A moment bootstrap for the attractive Hubbard model on the Lieb lattice at n = 1

Spin-½ electrons move on an infinite two-dimensional lattice with sites A, B and C in each cell. Each cell's bonds, with the far end's cell offset in brackets, are A–B, A–C, B–A(1,0), C–A(0,1). Coordination numbers are 4 for A, and 2 for B and C.

  H = −Σ_bonds t T_ij + Σ_sites (U/2) q_i²,

with T_ij = Σ_σ (c†_iσ c_jσ + h.c.) and q_i = n_i − 1. Here t = 1 and U = −8. There is n = 1 electron per site, and e is the ground-state energy per site. Which families of operators raise the lower bound on e most?

Bounds on e are rounded outwards (lower ones down, upper ones up). Gaps and percentages come from the rounded bounds.

For any operators O_a, the matrix ⟨O_a† O_b⟩ is positive semidefinite. The expectation values (moments) of a ground state averaged over the symmetries of H, particle–hole included, obey this. So the least energy of all symmetric moments that do, and that have the given density, is a lower bound, which a sum of squares certifies. Sites are named by position, so B10 is site B of cell (1,0). The equations of motion
  [c↑(A11), H] = −[c↑(B01) + c↑(C10) + c↑(B11) + c↑(C11)] − 8(n↓(A11) − ½) c↑(A11),
  [c↑(B00), H] = −[c↑(A00) + c↑(A10)] − 8(n↓(B00) − ½) c↑(B00)
suggest which O to try.

Positive density matrices on single bonds, kept throughout, give e ≥ −5.3334. At that optimum the amplitudes g = ⟨c†_i↑ c_j↑⟩ around site A have Σg² = 4 × 0.400² ≈ 0.640, above Pauli's limit ⟨n↑⟩(1 − ⟨n↑⟩) = 0.500 × 0.500 ≈ 0.250. Operators are taken from windows: those of radius 0 to 3, counted in bonds, around the sites A00 B00 hold 2, 6, 12 and 24 sites. Taking as O every c_i and c†_i in the largest window gives −5.0392. That optimum has Σg² = 4 × 0.2415² ≈ 0.233. The site is empty, spin up, spin down or doubly occupied with probabilities 0.469, 0.031, 0.031 and 0.469, for which Cauchy–Schwarz allows 0.031(√0.469 + √0.469)² ≈ 0.058, so no state has these moments. Adding b_iσ = (2n_i,−σ − 1)c_iσ gives −4.5373. With windows of radius 0, 1, 2 and 3 this bound is −5.3334, −4.5572, −4.5404 and −4.5373.

Upper bounds come from trial states. Uncorrelated sites, filled at random so as to minimize just the on-site terms, have energy −4. A BCS state (on-site pair amplitudes up to 0.47) gives e ≤ −4.3230. Separate strips holding 15/16 of the bonds, in matrix-product states of bond dimension 120, give e ≤ −4.3408. A gap is the distance from a lower bound to −4.3408, relative to the energy −4 + 4.3408 = 0.3408 gained over the uncorrelated sites.

Each round now tries every remaining family and keeps the best. One-site operators fill the window of radius 3, and the others that of radius 2, which has 11 bonds. Here a pair i, j is a bond; a triple i, j, k is any three connected sites; l is two bonds from i; S is the spin. Adjoints and all spin components are included. The 4-site ρ is the density matrix of the sites B01 C10 A11 B11. A ground state also has ⟨[H, O]⟩ = 0, which is tried for number-conserving O of low degree whose equation needs no new moments. Each entry is the rise of the rounded lower bound, in percent of the distance 0.1965 from −4.5373 to the upper bound, and 0 stands for anything under 0.05.
family | new moments at first | round 1 | round 2 | round 3 | round 4 | round 5 | round 6
{n_i, n_i², S_i, c†_i c_j} | 170 | 0 | 0 | 0 | 0 | 0 | 0
{c_i c_i, c_i c_j} | 58 | 0 | 0 | 0 | 0 | 0 | 0
q_i c_j | 88 | 13.3 | 2.8 | 1.7 | kept | kept | kept
S_i c_j | 108 | 29.1 | kept | kept | kept | kept | kept
c†_i c_j c_j | 88 | 11.6 | 0.9 | 1.5 | 11.5 | kept | kept
S_i S_j | 45 | 0 | 0 | 0 | 0 | 0 | 0
S_i b_j | 108 | 21.1 | 16.0 | kept | kept | kept | kept
q_i b_j | 88 | 18.0 | 1.8 | 1.1 | 3.3 | 2.2 | 1.2
c_i c_j c_k | 93 | 0 | 0 | 0 | 0 | 0 | 0
c†_i c_l | 122 | 0 | 0 | 0 | 0 | 3.7 | 0
S_i S_l | 88 | 0 | 0 | 0 | 0 | 0 | 0
4-site ρ | 244 | 5.1 | 4.1 | 1.2 | 1.7 | 6.0 | kept
⟨[H, O]⟩ = 0 | 0 | 0 | 0 | 0 | 0 | 0.8 | 1.1
Once q_i c_j is in, the gain from c†_i c_j c_j grows from 1.5% to 11.5%. Once c†_i c_j c_j is in, the gain from 4-site ρ grows from 1.7% to 6.0%. Most of what q_i b_j offered in round 1 is also supplied by S_i c_j. Most of what c†_i c_j c_j offered in round 1 is also supplied by S_i c_j.

In the ladder each row adds to those above it. The last columns are some uncertified means at one optimum. Sums and limits use their unrounded values.
added | moments | largest matrix | seconds for this solve alone | lower bound | gap | q_i² on A | q_i² on B and C | T_ij | S_i·S_j | Σg² | its Cauchy–Schwarz limit
bonds only | 8 | 4 | <0.1 | −5.3334 | 291% | 0.800 | 0.800 | 1.600 | −0.150 | 0.640 | 0.160
c_i | 17 | 24 | <0.1 | −5.0392 | 205% | 0.938 | 0.938 | 0.966 | −0.047 | 0.233 | 0.058
b_i | 45 | 48 | <0.1 | −4.5373 | 58% | 0.862 | 0.931 | 0.679 | −0.038 | 0.115 | 0.119
S_i c_j | 153 | 70 | 0.1 | −4.4801 | 41% | 0.848 | 0.932 | 0.649 | −0.019 | 0.105 | 0.129
S_i b_j | 338 | 92 | 0.3 | −4.4486 | 32% | 0.845 | 0.932 | 0.628 | −0.024 | 0.099 | 0.131
q_i c_j | 506 | 114 | 0.4 | −4.4452 | 31% | 0.847 | 0.930 | 0.626 | −0.024 | 0.098 | 0.129
c†_i c_j c_j | 714 | 136 | 0.6 | −4.4227 | 24% | 0.868 | 0.927 | 0.595 | −0.024 | 0.089 | 0.114
4-site ρ | 928 | 136 | 0.9 | −4.4110 | 21% | 0.874 | 0.928 | 0.579 | −0.023 | 0.084 | 0.110
q_i b_j | 1166 | 158 | 1 | −4.4086 | 20% | 0.874 | 0.928 | 0.576 | −0.023 | 0.083 | 0.110
all the others at once | 1984 | 158 | 5 | −4.4058 | 19% | 0.870 | 0.930 | 0.574 | −0.023 | 0.082 | 0.113
A spin with four neighbours has Σ_j S_i·S_j ≥ −1.5. In the row 'c_i', site A holds a spin with probability 0.062, which allows −0.093, yet the sum is −0.187. The later rows respect this to 0.01 at that site.

From the bound −4.4086 after round 6, leaving out c_i costs 0.0636; b_i costs 0.0529; c†_i c_j c_j costs 0.0283; q_i c_j costs 0.0217; 4-site ρ costs 0.0098; S_i c_j costs 0.0054; q_i b_j costs 0.0024; S_i b_j costs 0.0023.

The gap 0.0650 of the best bound splits among the terms of H by the difference of their uncertified means:
term | coefficient per site | mean in the bound | in the best trial state | part of the gap
q_i² on A | −4/3 | 0.8704 | 0.8950 | −0.033
q_i² on B and C | −8/3 | 0.9302 | 0.9435 | −0.035
T_ij | −4/3 | 0.5736 | 0.4737 | 0.133

Result: −4.4058 ≤ e ≤ −4.3408, a gap of 19%. The best mean-field energy found, −4.3230, is too high by 0.0178 to 0.0828.